Exact dimer ground states of a spin-(½, ½, 3/2, 3/2) chain with two dimers per cell

Each cell n ∈ ℤ has spins aₙ, bₙ, cₙ and dₙ of lengths ½, ½, 3/2 and 3/2 (ħ = 1), in that order. With Tₙ = aₙ + bₙ and Uₙ = cₙ + dₙ,

H = D + λV, D = Σₙ [0.5 Tₙ² + 0.5 Uₙ²], V = Σₙ [dₙ·Tₙ₊₁ + 2 cₙ·Tₙ + aₙ₊₁·Uₙ].

Singlets on these dimers have energy 0. Bracket the range −λ₋ ≤ λ ≤ λ₊ in which no state is lower.

Bounds are rounded outwards (lower ones down, upper ones up), but values after ≈ are rounded to the nearest. Percentages come from the printed bounds.

If C is a spin, or a sum of spins, outside a dimer of total spin T, and has length at most ℓ, then −r T²/2 ≤ C·T ≤ ℓ T²/2, with r = 1 for ℓ = ½ and ℓ + 1 otherwise, the triplet being the worst case. H ≥ 0 as long as each dimer's term in D pays for its terms in λV.

For λ > 0, the terms of V, grouped by dimer, obey (dₙ₋₁ + cₙ)·Tₙ + cₙ·Tₙ ≥ −(4 + 5/2) Tₙ²/2 and aₙ₊₁·Uₙ ≥ −Uₙ²/2, so λ₊ ≥ 2/13. H is also the sum of the translates of

0.5 T₂² + 0.5 U₁² + λ[d₁·T₂ + 2 c₂·T₂ + a₂·U₁],

which on c₁…c₂ first turns negative at |λ| = 0.1865 for total spin ½, 0.2904 for 3/2, 0.5330 for 5/2 and 0.8851 for 7/2 (and no sooner for any other), so λ₊ ≥ 0.186.

Any state with ⟨λV⟩ < 0 wins once |λ| > ⟨D⟩/|⟨V⟩|. Trial states that gained little or nothing are left out. As a product state that repeats every two cells, couple b₁ + d₁ (spin 2) with c₁ to total spin ½, pointing up, so that ⟨b₁·c₁⟩ = −9/8, ⟨c₁·d₁⟩ = −27/8, ⟨bᶻ₁⟩ = 1/4, ⟨dᶻ₁⟩ = 3/4 and ⟨cᶻ₁⟩ = −1/2; likewise b₂ + d₂ with c₂, pointing down; point a₁ up and a₂ down. Per cell this has ⟨D⟩ = 5/4 and ⟨V⟩ = −55/16, so λ₊ ≤ 4/11 ≈ 0.3636. The best state of a finite run, with singlets elsewhere, gives λ₊ ≤ 0.3182 on c₁…d₂ (total spin 1) and 0.3010 on a₁…d₂ (0). Matrix-product states of bond dimension χ give λ₊ ≤ 1.5687/5.6388 ≤ 0.2782 (χ = 4), 1.4595/5.4713 ≤ 0.2668 (χ = 8) and 1.4398/5.4125 ≤ 0.2661 (χ = 16). Sharing each term among its copies in a cluster, equally or optimally, gives these lower bounds on λ₊:

best cluster tried of each length | equal shares | optimized | short of 0.2661 by | time
c₁…c₂ | 0.186 | 0.186 | 30% | 0.03 s
c₁…d₂ | 0.251 | 0.252 | 5.3% | 0.06 s
c₁…a₃ | 0.249 | 0.254 | 4.5% | 0.2 s
a₁…d₂ | 0.235 | 0.254 | 4.5% | 0.8 s
a₁…a₃ | 0.238 | 0.2577 | 3.2% | 5 s

So 0.2577 ≤ λ₊ ≤ 0.2661. The lower bound comes from the row a₁…a₃, and the upper from the state with χ = 16, by separate certificates that are not printed.

For λ < 0, the terms of −V, grouped by dimer, obey −(dₙ₋₁ + cₙ)·Tₙ − cₙ·Tₙ ≥ −(3 + 3/2) Tₙ²/2 and −aₙ₊₁·Uₙ ≥ −(1/2) Uₙ²/2, so λ₋ ≥ 2/9. H is also the sum of the translates of

0.5 T₂² + 0.5 U₁² + λ[d₁·T₂ + 2 c₂·T₂ + a₂·U₁],

which on c₁…c₂ first turns negative at |λ| = 0.7819 for total spin 3/2, 0.2886 for 5/2, 0.4709 for 7/2 and 0.7799 for 9/2 (and no sooner for any other), so λ₋ ≥ 0.288.

As a product state that repeats every two cells, couple a₁ + c₁ (spin 2) with d₁ to total spin ½, pointing up, so that ⟨a₁·d₁⟩ = −9/8, ⟨c₁·d₁⟩ = −27/8, ⟨aᶻ₁⟩ = 1/4, ⟨cᶻ₁⟩ = 3/4 and ⟨dᶻ₁⟩ = −1/2; likewise a₂ + c₂ with d₂, pointing down; point b₁ up and b₂ down. Per cell this has ⟨D⟩ = 5/4 and ⟨V⟩ = 41/16, so λ₋ ≤ 20/41 ≈ 0.4878. Finite runs give λ₋ ≤ 0.4808 on a₁…d₁ (total spin 1), 0.3972 on c₁…d₂ (1) and 0.3940 on c₁…b₃ (1). Matrix-product states give λ₋ ≤ 1.4243/3.9134 ≤ 0.364 (χ = 4), 1.3279/3.7471 ≤ 0.3544 (χ = 8), 1.3029/3.6911 ≤ 0.353 (χ = 16) and 1.2944/3.6742 ≤ 0.3523 (χ = 32). Clusters give these lower bounds on λ₋:

best cluster tried of each length | equal shares | optimized | short of 0.3523 by | time
c₁…c₂ | 0.288 | 0.288 | 18% | 0.03 s
c₁…d₂ | 0.330 | 0.331 | 6.0% | 0.08 s
d₁…b₃ | 0.2269 | 0.338 | 4.1% | 0.09 s
c₁…b₃ | 0.224 | 0.338 | 4.1% | 1 s
b₁…b₃ | 0.224 | 0.338 | 4.1% | 4 s

So 0.338 ≤ λ₋ ≤ 0.3523. The lower bound comes from the row d₁…b₃, and the upper from the state with χ = 32, by separate certificates that are not printed.